Ground state of 15 particles with the Coulomb repulsion 1/r on an open cylinder

15 identical classical particles lie on the cylinder ρ = 1, 0 ≤ z ≤ 4 (ρ is the distance from the z axis). Each of the 105 pairs adds v = 1/r, with r the straight-line distance. Enclose the lowest energy E₀ over all configurations.

Bounds are rounded outwards (lower ones down, upper ones up). Gaps come from the printed bounds.

The tangent in r² at r = 3.27 gives v ≥ 0.45871 − 0.0143r² (rounded outwards). All points lie in a ball of squared radius 5, so Σ_pairs r² ≤ 1125, and E₀ ≥ 32.0. A regular 15-gon at ρ = 1 has the distances 0.416, 0.813, 1.176, 1.486, 1.732, 1.902, 1.989. Unrounded, they give v = 2.405, 1.229, 0.8507, 0.6728, 0.5774, 0.5257, 0.5028, so E₀ ≤ 101.5.

The best of 600 numerical descents (point group C2), with its particles grouped by place on the meridian, and with distances and energies from the unrounded positions:
particles | ρ | z | azimuths φ (°) | nearest r | Σv within
5 | 1 | 0 | 0 71 146 215 285 | 1.13 to 1.16 | 6.888
2 | 1 | 1.38 to 1.42 | 103 330 | 1.45 to 1.49 | 0.544
1 | 1 | 2 | 247 | 1.45 | 0
2 | 1 | 2.58 to 2.62 | 30 163 | 1.45 to 1.49 | 0.544
5 | 1 | 4 | 62 133 208 278 347 | 1.13 to 1.16 | 6.888
Pairs between rows add 5.280 (1 with 2), 2.092 (1 with 3), 3.415 (1 with 4), 5.906 (1 with 5), 1.191 (2 with 3), 2.302 (2 with 4), 3.415 (2 with 5), 1.191 (3 with 4), 2.092 (3 with 5), 5.280 (4 with 5). The total, verified and rounded up, gives E₀ ≤ 47.028.

Let K(x, x′) = Σ_m K_m(s, s′) cos m(φ − φ′), s being the place on the meridian. If each K_m is a positive semidefinite form in a few functions of s, then Σ_ij K, with i = j included, is a sum of squares. Subtracting it and sharing the one-body terms among the pairs gives E₀ ≥ 105 min [v − 2K(x, x′) + W(x) + W(x′)] with W = −K(x, x)/14. With functions adapted to the trial configuration above, a semidefinite program picks K at sampled positions, and the minimum is then bounded rigorously on small cells that cover all positions. Its dual, the relaxed optimum, is a pair distribution that no configuration need have. The table gives its (uncertified) particle count and mean z in zones cut midway between the rows above, omitting zones with under 0.01 and merging neighbours whose means nearly coincide. Gaps are relative to 15a|v′(a)| = 12.9, with a = 1.16 the median nearest distance.
functions for m = 0, 1, … | relaxed optimum | lower bound | gap | seconds
4 3 | 5.61 at ≈0, 1.88 at 1.3, 0.01 at 2.14, 1.88 at 2.7, 5.62 at 4 | 43.25 | 29% | 7.4
5 4 3 | 5.62 at ≈0, 1.78 at 1.53, 0.21 at 2, 1.77 at 2.47, 5.62 at 4 | 45.80 | 9.5% | 7.4
7 6 5 4 | 5.48 at ≈0, 1.29 at 1.54, 1.49 at 2.01, 1.26 at 2.46, 5.48 at 4 | 46.776 | 2.0% | 6.8
9 8 8 7 5 4 | 5.42 at ≈0, 1.97 at 1.64, 0.26 at 2.05, 1.93 at 2.36, 5.42 at 4 | 46.895 | 1.0% | 7.8
13 11 11 10 9 8 7 5 1 | 5.43 at ≈0, 2.05 at 1.64, 2.09 at 2.35, 5.43 at 4 | 46.900 | 0.99% | 14

A harmonic costs nothing on a thin ring where its own sum vanishes. On the trial's first row of 5, the unrounded angles give Σ_ij cos m(φ − φ′) = 0.01, 0.02, 0.04, 0.1, 24.47, 0.2, 0.3, 0.18 for m = 1 to 8. Of the best kernel's gap of 0.128 (with shares from unrounded values), 38% is the trial's Σ_ij K, led by m = 0 (27%) and m = 1 (7%). Passing from sampled positions to whole cells loses 2%, and the rest is pairs above the minimum.

The number n of particles with 0.75 < z < 3.25 is 5 in the trial and 4.14 in the best kernel's relaxed optimum. Once n is fixed, pairs with two, one or no particles there can have separate minima. For n = 5 a new kernel gives 10 × 0.478337 + 50 × 0.447347 + 45 × 0.440715 ≥ 46.982. One more kernel is made for n = 0 to 4 together and one for n = 6 to 15 together (27 s in all), and each n takes the best bound from any kernel, the earlier ones included:
n | E, at least
0 to 1 | 47.031
2 | 47.010
3 | 46.966
4 | 46.900
5 | 46.982
6 | 47.310
7 | 47.712
8 to 15 | 48.076
Bounds above 47.028 rule out all but n = 2 to 5 for a ground state. In all, 46.900 ≤ E₀ ≤ 47.028, a gap of 0.99% against the tangent's 116%.